Zero-point energy of BrPS with the exact kinetic energy

In BrPS, let ρ₁ and ρ₂ be the vectors from the central P to Br and S, in units of 2.286 and 1.903 Å, and θ the angle between them. Put uᵢ = 1/|ρᵢ|, zᵢ = 1 − uᵢ and d = cos θ + 0.356. With the commonest isotopes and the centre of mass removed, in cm⁻¹,

H = −0.04088∇₁² − 0.1456∇₂² − (0.3227∇₁ + 0.3877∇₂)² + V₁ + V₂ + (0.04088u₁² + 0.1456u₂²)(159000d² − 9000d³) + W,
V₁ = 201000z₁² − 327000z₁³ + 30000000z₁⁶,
V₂ = 453000z₂² − 516000z₂³ + 10000000z₂⁶,
W = 83000z₁z₂ − 2800z₁u₁d − 14000z₂u₂d.

The potential was fitted to B3LYP/def2-TZVPP gradients near equilibrium, except for the sixth powers, which were added to keep each Vᵢ above most of its quadratic term. The rounded numbers define H. Bound the lowest of its levels E₀ ≤ E₁ ≤ … with zero angular momentum. All claims are about this model, not about experiment.

Bounds, including any figure marked "at least", are rounded outwards (lower ones down, upper ones up), and the coefficients of inequalities in the safe direction. Gaps and percentages come from the printed bounds.

Three steps lead to a solvable operator below H. The term with the sum of gradients is the central P atom's kinetic energy, which is nonnegative and is dropped. By Sturm's theorem V₁ ≥ 166000z₁² and V₂ ≥ 362000z₂². And completing squares, 83000z₁z₂ ≥ −46900z₁² − 36800z₂², −2800z₁u₁d ≥ −2090z₁² − 23000·0.04088u₁²d² and −14000z₂u₂d ≥ −14700z₂² − 23000·0.1456u₂²d².

At zero angular momentum ψ depends only on the lengths ρᵢ and on c = cos θ, and on ρ₁ρ₂ψ each −∇ᵢ² acts as −∂²/∂ρᵢ² + uᵢ²L², with L² = −∂_c(1 − c²)∂_c. What is left therefore separates, since both bonds see the same angular operator L² + 136000d² − 9000d³. Its lowest levels λ are at least 343.76, 1031.62 and 1718.08, as found in Legendre polynomials with the potential among high degrees replaced by its minimum.

Each bond is then a Kratzer problem k(−∂²/∂ρ² + λu²) + Dz², with levels D(1 − g/n²) for g = D/k and n = v + ½ + √(g + λ + ¼), v = 0, 1, …. For P–Br, k = 0.04088 and D = 166000 − 46900 − 2090 = 117010, so g ≈ 2862280 and the lowest has n − √g ≈ 0.601665 and an energy of at least 83.18. For P–S, k = 0.1456 and D = 362000 − 36800 − 14700 = 310500, so g ≈ 2132550 and the lowest has n − √g ≈ 0.617781 and an energy of at least 262.54. Adding the two bonds' energies at the same λ, for quanta (v₁, v₂, angular), gives E₀ ≥ 345.72 from (0, 0, 0), E₁ ≥ 473.78 from (0, 0, 1), E₂ ≥ 483.77 from (1, 0, 0) and E₃ ≥ 601.51 from (0, 0, 2) (400 ms).

That bound on E₀ is 283 under the best upper bound below, or 45% of E₀. In the best trial state below (uncertified), the central atom's kinetic energy accounts for 167 of it, the lowered stretching curves for 51 and the cross terms for 42; the other 23 is gained by relaxing the state.

Temple's inequality needs a bound on E₁ above E₀ ≈ 629.0, and 473.78 is below it. Call the separable operator H₀. The levels of H₀ + t(H − H₀) rise with t, so a lower bound at one t holds at all larger t, and for H. If at some t a level's Ritz value is under the known bound on the next, Lehmann's method bounds that level and all lower ones from below. Starting from the separable state (0, 0, 3), with 520 functions (29 s):

t | known | Ritz value of the level beneath, at this t | new bounds
0.12 | E₆ ≥ 728.9 | 719.1 | E₅ ≥ 719
0.14 | E₅ ≥ 719 | 702.4 | E₄ ≥ 702.4
0.2 | E₄ ≥ 702.4 | 695.4 | E₃ ≥ 695.4
0.38 | E₃ ≥ 695.4 | 689.1 | E₂ ≥ 689
0.58 | E₂ ≥ 689 | 679.3 | E₁ ≥ 679.3

Now take ρ₁^1178.4 exp(−1177ρ₁) ρ₂^1238.1 exp(−1237ρ₂) (1 − cos θ)^150(1 + cos θ)^71 times a polynomial in ρ₁, ρ₂ and cos θ. All integrals are rational multiples of its norm (4.0 s). The Ritz energy ε is an upper bound, and with E₁ ≥ 679.3 and the variance σ², Temple's lower bound is ε − σ²/(679.3 − ε), provided that the denominator is positive.

degree | functions | ε | σ² | Temple's bound | gap/E₀
0 | 1 | 652.7 | 17230 | 4.9 | 103%
2 | 10 | 631.0 | 2349 | 582.3 | 7.7%
4 | 35 | 629.2 | 287.8 | 623.4 | 0.92%
6 | 84 | 628.99 | 30.06 | 628.39 | 0.095%
8 | 165 | 628.975 | 2.824 | 628.918 | 0.0091%
10 | 286 | 628.9740 | 0.2492 | 628.9689 | 0.00081%

So 628.9689 ≤ E₀ ≤ 628.9740 for BrPS. The harmonic frequencies of this H are 725.29, 357.50 and 178.02, and half their sum, 630.405, is too high by at least 1.4. The best state has ⟨z₁⟩ = 0.00166, ⟨z₂⟩ = 0.00152 and ⟨d⟩ = 0.00023, uncertified.

Gaps and ratios use the printed bounds unless stated. Intermediate decimals and uncertified values are each rounded from full precision, but the half sum and the gain from relaxing use the printed ones. The final lower bound is the row of degree 10.